Two qubits with XY exchange, and two modes with bond and anisotropic coupling

With Pauli matrices X, Y, Z and untruncated oscillators a and b, in units of a's quantum,
H = 0.5(Z₁ + Z₂) − 0.5(X₁X₂ + Y₁Y₂) + a†a + 0.5b†b + 0.2(X₁X₂ + Y₁Y₂)(a + a†) + [(0.4(X₁ + X₂) + 0.2i(Y₁ + Y₂))b† + h.c.].
Bound the ground energy E from below, by sums of squares and by constraints on the ground state's moments.

Bounds are rounded outwards (lower ones down, upper ones up). Gaps and percentages come from the printed numbers, unless stated otherwise.

H is real and commutes with Z₁Z₂(−1)^(b†b) and the relabelling (2 → 1, 1 → 2). A Ritz state with up to 16 quanta gives E ≤ −2.09237, which is S ≈ 1.09 below the uncoupled level at −1.000. Dropping the squares A†A with A = 0.2(X₁X₂ + Y₁Y₂) + a and 0.5A†A with A = 0.8(X₁ + X₂) + 0.4i(Y₁ + Y₂) + b leaves −0.88 + 0.82(Z₁ + Z₂) − 1.14X₁X₂ − 0.66Y₁Y₂ + 0.08Z₁Z₂, so E ≥ −2.7600, a gap of 0.61 S.

Any other squares A†A may be dropped too, if what remains acts on the qubits alone. Letting A combine a, a†, b, b† and qubit operators of the same symmetry gives −2.2096, closing 82% of that gap. Further terms in A, the best pair first, with the runners-up in brackets:
X₁X₂b and X₁X₂b†: −2.1684, 89% closed (in their place, the pair with Z₁Z₂b would reach about −2.1994 and that with Y₁Y₂b −2.2037).
(i(Y₁Z₂b + Z₁Y₂b)) and (i(Y₁Z₂b† + Z₁Y₂b†)): −2.1432, 92% closed (in their place, the pair with Y₁Y₂b would reach about −2.1643 and that with Z₁Z₂b −2.1643).
(X₁b + X₂b) and (X₁b† + X₂b†): −2.1380, 93% closed (in their place, the pair with Y₁Y₂b would reach about −2.1394 and that with Z₁Z₂b −2.1394).

Pruned and rounded, such a certificate is H = R + Σ Qᵢⱼvᵢ†vⱼ, with Q positive semidefinite and given by its lower triangle:
v = (X₁X₂, Y₁Y₂, a),
Q = [0.041; 0.04, 0.041; 0.2, 0.2, 1].
v = (X₁ + X₂, i(Y₁ + Y₂), X₁Z₂ + Z₁X₂, i(Y₁Z₂ + Z₁Y₂), b, b†, X₁X₂b, X₁X₂b†),
Q = [0.335; −0.084, 0.114; 0.084, −0.097, 0.114; −0.081, 0.041, −0.041, 0.026; 0.145, 0.018, −0.018, −0.022, 0.1; 0.055, −0.082, 0.018, −0.022, 0, 0.15; 0.145, 0.018, −0.018, −0.022, 0.099, 0, 0.1; 0.055, −0.018, 0.082, −0.022, 0, −0.099, 0, 0.15].
Expanding reproduces H's terms with oscillators, here up to adjoints and relabelling:
X₁b: 0.145 + 0.055 + 0.145 + 0.055 = 0.4
iY₁b: −0.018 − 0.082 − 0.018 − 0.082 = −0.2
X₁X₂a: 0.2
Y₁Y₂a: 0.2
a†a: 1
b†b: 0.1 + 0.15 + 0.1 + 0.15 = 0.5
X₁Z₂b: −0.018 + 0.018 − 0.018 + 0.018 = 0
iY₁Z₂b: 0.022 − 0.022 + 0.022 − 0.022 = 0
X₁X₂b†b: 2·0.099 − 2·0.099 = 0
What remains is R = −1.56 − 0.636X₁X₂ − 0.632(Y₁Y₂ + Z₁Z₂), whose lowest eigenvalue gives E ≥ −2.196. This short version closes 84% of the first gap.

Allowing every A that is linear in the oscillators is the same as minimizing ⟨H⟩ over moments of degree 2 with all ⟨A†A⟩ ≥ 0, and gives −2.1004. An eigenstate also has ⟨[H, O]⟩ = 0, which that optimum violates. Of the most violated cases, these four gain most, with shares from unrounded bounds:
[H, X₁b] = −0.4 + 0.2Z₁ − 0.4X₁X₂ − 0.2iX₁Y₂ − 0.5X₁b + iY₁b + iZ₁Y₂b − 0.4(Z₁b² − Z₁b†b) − 0.4i(Z₁Y₂ab + Z₁Y₂a†b) has the mean 0.0037. Imposed alone, it closes under 1% of what is left.
[H, iX₁Y₂a] = 0.2(Z₁ − Z₂) − Z₁a + Z₂a + X₁X₂a − Y₁Y₂a − iX₁Y₂a + 0.4(Z₁a² + Z₁a†a − Z₂a² − Z₂a†a) − 0.8(X₁Z₂ab + X₁Z₂b†a) − 0.4i(Z₁Y₂ab − Z₁Y₂b†a) has the mean 0.0038. Imposed alone, it closes under 1% of what is left.
[H, X₁Z₂b] = −0.4Z₂ − 0.2(X₁X₂ − Z₁Z₂) − 0.4iX₁Y₂ + iY₂b − 0.5X₁Z₂b + iY₁Z₂b − 0.4i(Y₂ab + Y₂a†b) + 0.4(X₁X₂b² − X₁X₂b†b − Z₁Z₂b² + Z₁Z₂b†b) − 0.8i(X₁Y₂b² + X₁Y₂b†b) has the mean 0.0085. Imposed alone, it closes under 1% of what is left.
[H, iY₁b] = 0.2 − 0.4Z₁ − 0.4iY₁X₂ + 0.2Y₁Y₂ + X₁b − 0.5iY₁b + Z₁X₂b − 0.8(Z₁b² + Z₁b†b) − 0.4(Z₁X₂ab + Z₁X₂a†b) has the mean −0.0072. Imposed alone, it closes under 1% of what is left.
A ground state has ⟨O†[H, O]⟩ ≥ 0 as well, since O cannot lower its energy. The cases that limit the fourth moments are
O = a²: ⟨0.4(X₁X₂a†²a + Y₁Y₂a†²a) + 2a†²a²⟩ ≤ 0.
O = ab: ⟨0.4(X₁a†b†a + X₂a†b†a) + 0.2i(Y₁a†b†a + Y₂a†b†a) + 0.2(X₁X₂a†b†b + Y₁Y₂a†b†b) + 1.5a†b†ab⟩ ≤ 0.
O = b²: ⟨0.8(X₁b†²b + X₂b†²b) + 0.4i(Y₁b†²b + Y₂b†²b) + b†²b²⟩ ≤ 0.

In the table O runs over the products whose commutator fits the degree, and ⟨Oᵢ†[H, Oⱼ]⟩ is a positive matrix.
constraints | moments | lower bound | gap/S | time
degree 2: squares | 44 | −2.1004 | 0.0074 | 20 ms
and [H, O] | 44 | −2.1003 | 0.0073 | 20 ms
and O†[H, O] | 44 | −2.1003 | 0.0073 | 50 ms
degree 4: squares alone | 189 | −2.1004 | 0.0074 | 0.2 s
and O†[H, O] for O = a², ab, b² | 189 | −2.1001 | 0.0071 | 0.1 s
and [H, O] | 189 | −2.0956 | 0.0030 | 0.2 s
and O†[H, O] | 189 | −2.0937* | 0.0012 | 0.6 s
*Proved, but the solver was too inaccurate to tell whether these constraints give more.
Squares of degree 4 alone gain nothing, as their quartic terms cannot cancel. The solver's residuals are bounded with the ground state's ‖aᵏψ‖ ≤ 0.4ᵏ and ‖bᵏψ‖ ≤ 2.4ᵏ, which follow from taking those powers for O. Maximizing ⟨H⟩ under the last row's constraints gives E ≤ −2.0834 with no trial state.

With ⟨H⟩ held below the Ritz bound, the sixth row encloses these moments of the equal mixture of ground states:
moment | first row's optimum (uncertified) | proved
⟨Z₁⟩ | −0.305 | [−0.32, −0.29]
⟨X₁X₂⟩ | 0.828 | [0.81, 0.84]
⟨Y₁Y₂⟩ | 0.233 | [0.236, 0.245]
⟨X₁b⟩ | −1.306 | [−1.32, −1.25]
⟨iY₁b⟩ | 0.147 | [0.12, 0.15]
⟨X₁X₂a⟩ | −0.190 | [−0.194, −0.186]
⟨Y₁Y₂a⟩ | −0.079 | [−0.083, −0.078]
⟨a²⟩ | 0.054 | [0.053, 0.056]
⟨a†a⟩ | 0.047 | [0.046, 0.051]